Three electrons on a sphere

Three electrons move on a continuous sphere of radius R = 0.5 bohr. In units of R and ħ²/mR², and with angular momenta l, H = Σ½lᵢ² + ΣV over three pairs, with V = 0.5/r along the chord r. E is the lowest level of symmetry ⁴Pᵉ.

Bounds are rounded outwards (lower ones down, upper ones up). Gaps come from the printed numbers.

Shells l = 0, 1, 2, 3, … have energies 0, 1, 3, 6, … This symmetry first occurs in the configuration sp², and has 1, 1, 1, 1, 2, 1, 2, … multiplets at kinetic energies 2, 5, 6, 9, 10, 12, 15, … So r ≤ 2 gives E ≥ 2 + 3 × 0.25 = 2.75.

In Legendre polynomials 1/r = ΣPₖ and r = 4/3 − (4/5)P₁ − (4/21)P₂ − … By exchange symmetry and angular momentum J, that state and the first of some other symmetries have these numbers of pairs.
pair | J | ⟨1/r⟩ = ⟨P₀⟩ + ⟨P₁⟩ + … | ⟨r⟩ | ⁴Pᵉ | ²Pᵉ | ²Sᵉ | ²Dᵉ
sp, antisymmetric | 1 | 1 − 1/3 = 2/3 | 8/5 | 2 | 1/2 | 3/2 | 3/2
sp, symmetric | 1 | 1 + 1/3 = 4/3 | 16/15 | 0 | 3/2 | 1/2 | 1/2
p², antisymmetric | 1 | 1 + 0 − 1/5 = 4/5 | 48/35 | 1 | 1 | 0 | 0
p², symmetric | 0 | 1 + 0 + 2/5 = 7/5 | 44/35 | 0 | 0 | 1 | 0
p², symmetric | 2 | 1 + 0 + 1/25 = 26/25 | 232/175 | 0 | 0 | 0 | 1
For ⁴Pᵉ, first order is 2 + 0.5 × (1.3333 + 0.8000), so E ≤ 3.067. Bazley's V ≥ Π(ΠV⁻¹Π)⁻¹Π, with Π projecting on this configuration, puts 1/⟨r⟩ for ⟨1/r⟩, giving 2 + 0.5 × (1.2500 + 0.7292) ≈ 2.990. The untouched levels start at 5, so E ≥ 2.989.

Projecting V + c on all products under a kinetic cut leaves the others above cut − 3c. For example 1/(V + 13.9) ≈ 0.0695 − 0.00216P₁ − 0.00198P₂ − 0.00184P₃ − … Against Rayleigh–Ritz there, relative to the Coulomb shift 1.06:
cut | multiplets | c | lower | upper | gap | time
10 | 4 | 2.3 | 3.0549 | 3.0601 | 0.49% | 20 ms
17 | 10 | 4.6 | 3.0576 | 3.0591 | 0.14% | 80 ms
30 | 21 | 8.9 | 3.05837 | 3.05878 | 0.039% | 0.28 s
45 | 43 | 13.9 | 3.05856 | 3.05872 | 0.015% | 0.69 s
At the last cut c = 0 would give 3.05750. Altogether 3.05856 ≤ E ≤ 3.05872. In the trial state's main configurations, the projected (and trial) state has weight 0.998 (0.998) in sp², and its pairs average P₁ ≈ −0.240 (−0.240), P₂ ≈ −0.065 (−0.065) and P₃ ≈ 0.005 (0.005).

The same method encloses those other symmetries' lowest levels.
symmetry | first in | first order | lowest level | against E
²Pᵉ | sp² | 2 + 0.5 × (0.3333 + 2.0000 + 0.8000) ≈ 3.567 | [3.463, 3.484] | 0.40428 to 0.42544 above
²Sᵉ | sp² | 2 + 0.5 × (1.0000 + 0.6667 + 1.4000) ≈ 3.533 | [3.437, 3.467] | 0.37828 to 0.40844 above
²Dᵉ | sp² | 2 + 0.5 × (1.0000 + 0.6667 + 1.0400) ≈ 3.353 | [3.264, 3.277] | 0.20528 to 0.21844 above